Coupled CH₃ and CD₃ tops in 2-chloropropane

In 2-chloropropane (SMILES CC(C)Cl), top 1 is a CH₃ on C and top 2 a CD₃ on C. Let φᵢ be top i's angle from the potential's minimum, right-handed about the bond that points out to it. With pᵢ = −i∂/∂φᵢ, yᵢ = 1 − cos 3φᵢ and sᵢ = sin 3φᵢ, the model on the torus is, in cm⁻¹,

H = 5.4p₁² + 2.8p₂² − 0.1p₁p₂ + 711y₁ + 711y₂ + 76y₁y₂ − 85s₁s₂.

The potential was fitted to MP2/def2-TZVP energies of relaxed structures (rms error 10 cm⁻¹), and the kinetic terms come from the moments of inertia; the rounded numbers define H. Each pᵢ is conserved modulo 3. Let E(σ₁,σ₂) be the lowest level with pᵢ ≡ σᵢ, and bound E(0,0), E(1,0), E(0,1), E(1,1) and E(1,−1) well enough to order them. All claims are about this model, not about experiment.

Bounds, including derived ones and the separated tops' levels, are rounded outwards (lower ones down, upper ones up), unless marked ≈. The percentage comes from the printed numbers.

First separate the tops, using −0.1p₁p₂ ≥ −0.05(p₁² + p₂²), 76y₁y₂ ≥ 0 and −85s₁s₂ ≥ −42.5(s₁² + s₂²). Then H ≥ h₁ + h₂, with h₁ = 5.35p₁² + 711y₁ − 42.5s₁² and h₂ = 2.75p₂² + 711y₂ − 42.5s₂². Plane waves with a bounded tail give their two lowest levels from below: h₁ has 120.818 and 358.147 for σ = 0, and 120.818 and 358.147 for σ = ±1; h₂ has 87.039 and 259.016 for σ = 0, and 87.039 and 259.016 for σ = ±1. The sum of the two tops' lowest levels bounds a sector's lowest level. The smaller sum with one top excited, β, bounds its next level.

In every sector the separable bound is 207.857, and β = 379.834.

Against the upper bound E(0,0) ≤ 221.596714 found below, this is 13.7 too low (6.2% of E(0,0), in 400 ms), whereas the product state closest to the last Ritz vector below gives E(0,0) ≤ 221.85, 0.25 higher. Switching on one coupling at a time (uncertified), −0.1p₁p₂ moves the level by −0.0044 and leaves a slack of 1.4; 76y₁y₂ moves the level by 0.47 and leaves a slack of 0.47; −85s₁s₂ moves the level by −0.32 and leaves a slack of 12.

In waves with pᵢ = σᵢ + 3kᵢ, the diagonal is the kinetic energy plus 1498, and the elements for a step in (p₁, p₂) are −393.5 for ±(3, 0), −393.5 for ±(0, 3), 40.25 for ±(3, 3) and −2.25 for ±(3, −3). Keep |kᵢ| ≤ M. The Ritz vector's mean and variance, evaluated exactly, go into Temple's inequality with β. In the table it first beats the separable bound at M = 4, where it is 222.446 − 941.41/(379.834 − 222.446) ≈ 216.46 for E(0,0). Differences between sectors are taken before the levels' bounds are rounded.

M | E(0,0) | E(1,0) − E(0,0) | E(0,1) − E(0,0) | E(1,1) − E(1,−1) | time
1 | no bound | no bound | no bound | no bound | 8 ms
2 | [−19, 270] | [−300, 292] | [−295, 291] | [−310, 311] | 20 ms
3 | [185, 230] | [−47, 45] | [−46, 45] | [−50, 50] | 30 ms
4 | [216.4, 222.5] | [−7, 7] | [−7, 7] | [−8, 8] | 50 ms
5 | [221.10, 221.66] | [−0.6, 0.6] | [−0.7, 0.6] | [−0.8, 0.8] | 70 ms
6 | [221.566, 221.600] | [−0.035, 0.034] | [−0.048, 0.035] | [−0.06, 0.06] | 100 ms
7 | [221.5954, 221.5969] | [−0.0014, 0.0014] | [−0.0022, 0.0014] | [−0.0023, 0.0023] | 200 ms
8 | [221.596679, 221.596716] | [−3.5×10⁻⁵, 3.7×10⁻⁵] | [−7×10⁻⁵, 4×10⁻⁵] | [−7×10⁻⁵, 7×10⁻⁵] | 200 ms
9 | [221.596712, 221.596714] | [0.3×10⁻⁶, 1.8×10⁻⁶] | [−1.4×10⁻⁶, 0.8×10⁻⁶] | [−1.4×10⁻⁶, 1.4×10⁻⁶] | 300 ms
10 | [221.596713, 221.596714] | [1.058×10⁻⁶, 1.077×10⁻⁶] | [−2.0×10⁻⁸, 1.0×10⁻⁸] | [−2.1×10⁻⁸, 2.1×10⁻⁸] | 300 ms
11 | [221.596713, 221.596714] | [1.0677×10⁻⁶, 1.0680×10⁻⁶] | [−0.2×10⁻¹⁰, 2.9×10⁻¹⁰] | [−2.2×10⁻¹⁰, 2.2×10⁻¹⁰] | 400 ms
12 | [221.596713, 221.596714] | [1.0678×10⁻⁶, 1.0679×10⁻⁶] | [1.929×10⁻¹⁰, 1.953×10⁻¹⁰] | [−1.8×10⁻¹², 1.8×10⁻¹²] | 700 ms
13 | [221.596713, 221.596714] | [1.0678×10⁻⁶, 1.0679×10⁻⁶] | [1.9460×10⁻¹⁰, 1.9463×10⁻¹⁰] | [−1.1×10⁻¹⁴, 1.1×10⁻¹⁴] | 800 ms

The sign of E(1,0) − E(0,0) is fixed at M = 9, the sign of E(0,1) − E(0,0) is fixed at M = 12 and the sign of E(1,1) − E(1,−1) stays open. The splitting E(1,0) − E(0,0) is 32.011 to 32.015 kHz. For independent tops the splittings would add; here the mean of E(1,±1) departs from that by an amount in [−1.4×10⁻¹⁴, 1.4×10⁻¹⁴].

Gaps and ratios use the printed bounds unless stated. Intermediate decimals and uncertified values are each rounded from full precision. The conclusions use the row M = 13.